Heisenberg triangular-lattice fragment of six spins with a mode that stretches one bond and shortens another

With Pauli matrices X, Y, Z, and no cut-off on the quanta, whose energy is the unit,
H = h + a†a + gV(a + a†), g = 0.3,
h = 0.25(X₁X₂ + Y₁Y₂ + Z₁Z₂ + X₂X₃ + Y₂Y₃ + Z₂Z₃ + X₂X₄ + Y₂Y₄ + Z₂Z₄ + X₂X₅ + Y₂Y₅ + Z₂Z₅ + X₃X₄ + Y₃Y₄ + Z₃Z₄ + X₃X₆ + Y₃Y₆ + Z₃Z₆ + X₄X₅ + Y₄Y₅ + Z₄Z₅),
V = X₃X₄ + Y₃Y₄ + Z₃Z₄ − X₄X₅ − Y₄Y₅ − Z₄Z₅.
Enclose the lowest energy E.

Bounds are rounded outwards (lower ones down, upper ones up). Gaps come from the printed numbers.

h has the lowest level −2.495. With |A|² = A†A, dropping |a + gV|² leaves h − 0.09V² ≥ −3.574, where
V² = 6 − 2(X₃X₄ + Y₃Y₄ + Z₃Z₄ + X₃X₅ + Y₃Y₅ + Z₃Z₅ + X₄X₅ + Y₄Y₅ + Z₄Z₅).
The bound ignores the commutators
C = [h, V] = i(X₃Y₄Z₅ − X₃Z₄Y₅ − Y₃X₄Z₅ + Y₃Z₄X₅ + Z₃X₄Y₅ − Z₃Y₄X₅) − 0.5i(X₃Y₄Z₆ − X₃Z₄Y₆ − Y₃X₄Z₆ + Y₃Z₄X₆ + Z₃X₄Y₆ − Z₃Y₄X₆),
D = [V, C] = −4(X₃X₄ + Y₃Y₄ + Z₃Z₄ + X₄X₅ + Y₄Y₅ + Z₄Z₅) + 8(X₃X₅ + Y₃Y₅ + Z₃Z₅) − 2(X₃X₆ + Y₃Y₆ + Z₃Z₆ − X₄X₆ − Y₄Y₆ − Z₄Z₆) + X₃X₄Y₅Y₆ + X₃X₄Z₅Z₆ − X₃Y₄X₅Y₆ − X₃Z₄X₅Z₆ − Y₃X₄Y₅X₆ + Y₃Y₄X₅X₆ + Y₃Y₄Z₅Z₆ − Y₃Z₄Y₅Z₆ − Z₃X₄Z₅X₆ − Z₃Y₄Z₅Y₆ + Z₃Z₄X₅X₆ + Z₃Z₄Y₅Y₆,
C†C = 7.5 − 2.5(X₃X₄ + Y₃Y₄ + Z₃Z₄) − 2(X₃X₅ + Y₃Y₅ + Z₃Z₅ + X₄X₅ + Y₄Y₅ + Z₄Z₅ + X₅X₆ + Y₅Y₆ + Z₅Z₆) − 0.5(X₃X₆ + Y₃Y₆ + Z₃Z₆ + X₄X₆ + Y₄Y₆ + Z₄Z₆) + 2(X₃X₄X₅X₆ + Y₃Y₄Y₅Y₆ + Z₃Z₄Z₅Z₆) + X₃Y₄X₅Y₆ + X₃Y₄Y₅X₆ + X₃Z₄X₅Z₆ + X₃Z₄Z₅X₆ + Y₃X₄X₅Y₆ + Y₃X₄Y₅X₆ + Y₃Z₄Y₅Z₆ + Y₃Z₄Z₅Y₆ + Z₃X₄X₅Z₆ + Z₃X₄Z₅X₆ + Z₃Y₄Y₅Z₆ + Z₃Y₄Z₅Y₆.

Eigenstates have ⟨[H, Va]⟩ = ⟨(C − V)a − gV²⟩ = 0. Adding cg times this and its adjoint turns the square into |a + g(1 − c)V − gcC|², and leaves h − g²[(1 + c²)V² − c(1 − c)D + c²C†C]. Its lowest level, a lower bound on E for any c, is at least −3.374 at c = 0.1, −3.333 at 0.15, −3.333 at 0.2, −3.372 at 0.25 and −3.448 at 0.3 (near the best of eleven values tried, 20 ms in all). For c = 0.2 the operator is
h − 0.0936V² + 0.0144D − 0.0036C†C = −0.5886 + 0.25(X₁X₂ + Y₁Y₂ + Z₁Z₂ + X₂X₃ + Y₂Y₃ + Z₂Z₃ + X₂X₄ + Y₂Y₄ + Z₂Z₄ + X₂X₅ + Y₂Y₅ + Z₂Z₅) + 0.3886(X₃X₄ + Y₃Y₄ + Z₃Z₄) + 0.3096(X₃X₅ + Y₃Y₅ + Z₃Z₅) + 0.223(X₃X₆ + Y₃Y₆ + Z₃Z₆) + 0.3868(X₄X₅ + Y₄Y₅ + Z₄Z₅) + 0.0306(X₄X₆ + Y₄Y₆ + Z₄Z₆) + 0.0072(X₅X₆ + Y₅Y₆ + Z₅Z₆) − 0.0072(X₃X₄X₅X₆ + Y₃Y₄Y₅Y₆ + Z₃Z₄Z₅Z₆) + 0.0144(X₃X₄Y₅Y₆ + X₃X₄Z₅Z₆ + Y₃Y₄X₅X₆ + Y₃Y₄Z₅Z₆ + Z₃Z₄X₅X₆ + Z₃Z₄Y₅Y₆) − 0.018(X₃Y₄X₅Y₆ + X₃Z₄X₅Z₆ + Y₃X₄Y₅X₆ + Y₃Z₄Y₅Z₆ + Z₃X₄Z₅X₆ + Z₃Y₄Z₅Y₆) − 0.0036(X₃Y₄Y₅X₆ + X₃Z₄Z₅X₆ + Y₃X₄X₅Y₆ + Y₃Z₄Z₅Y₆ + Z₃X₄X₅Z₆ + Z₃Y₄Y₅Z₆).

The adiabatic bound works with the coordinate q = (a + a†)/2 instead. The zero-point energy of an oscillator of frequency κ gives a†a ≥ (1 − κ²)q² − (1 − κ)/2, and what is left can be minimized at each q. The lowest level of h + 0.6qV is concave in q, so it lies above its chords, and its slope is at most 2.1 in size. At q = −1.4, −1.2, …, 1.4 it is at least −5.045, −4.64, −4.239, −3.843, −3.457, −3.087, −2.751, −2.495, −2.42, −2.612, −2.972, −3.353, −3.744, −4.142, −4.545. With κ = 0.2 the worst piece is −2.234 + 2.005q + 0.96q² − 0.4, at q ≈ −1.044, so E ≥ −3.681. A finer and wider grid gives −3.681 at κ = 0.2, and a coherent state at q = −1 gives E ≤ −3.238.

Ritz gives −2.947 with 1 quantum, −3.140 with 2, −3.253 with 4 and −3.2646319 with 8. From below, E ≥ x if every 64×64 pivot Fₙ = h + n − x − (n + 1)g²VFₙ₊₁⁻¹V is positive, where a completed square shows Fₙ ≥ n/2 for large n. With that and Ritz at 20 quanta, E is in [−3.2646412, −3.2646411] (0.1 s). Relative to the shift from h's level (≈ 0.770) the gaps are 40% (square), 8.9% (commutator) and 54% (adiabatic).

uncertified means | h | V² | D | C†C
lowest level at c = 0 | −2.49 | 11.99 | 30.66 | 25.63
at c = 0.2 | −2.37 | 12.00 | 17.77 | 25.70
Ritz state, with ⟨a†a⟩ ≈ 0.91 | −2.28 | 12.00 | 12.33 | 25.72

As g varies, with the lower bounds on the left:
g | square | commutator (c) | adiabatic (κ) | E | coherent state
0.075 | −2.563 | −2.544 (0.2) | −2.650 (0.82) | [−2.531, −2.530] | −2.510
0.15 | −2.765 | −2.691 (0.2) | −2.885 (0.6) | [−2.647, −2.646] | −2.590
0.225 | −3.102 | −2.944 (0.2) | −3.220 (0.35) | [−2.877, −2.876] | −2.824
0.3 | −3.574 | −3.333 (0.2) | −3.681 (0.2) | [−3.265, −3.264] | −3.238
0.45 | −4.924 | −4.573 (0.1) | −5.011 (0.1) | [−4.542, −4.541] | −4.535
0.6 | −6.814 | −6.432 (0.05) | −6.891 (0.05) | [−6.407, −6.406] | −6.404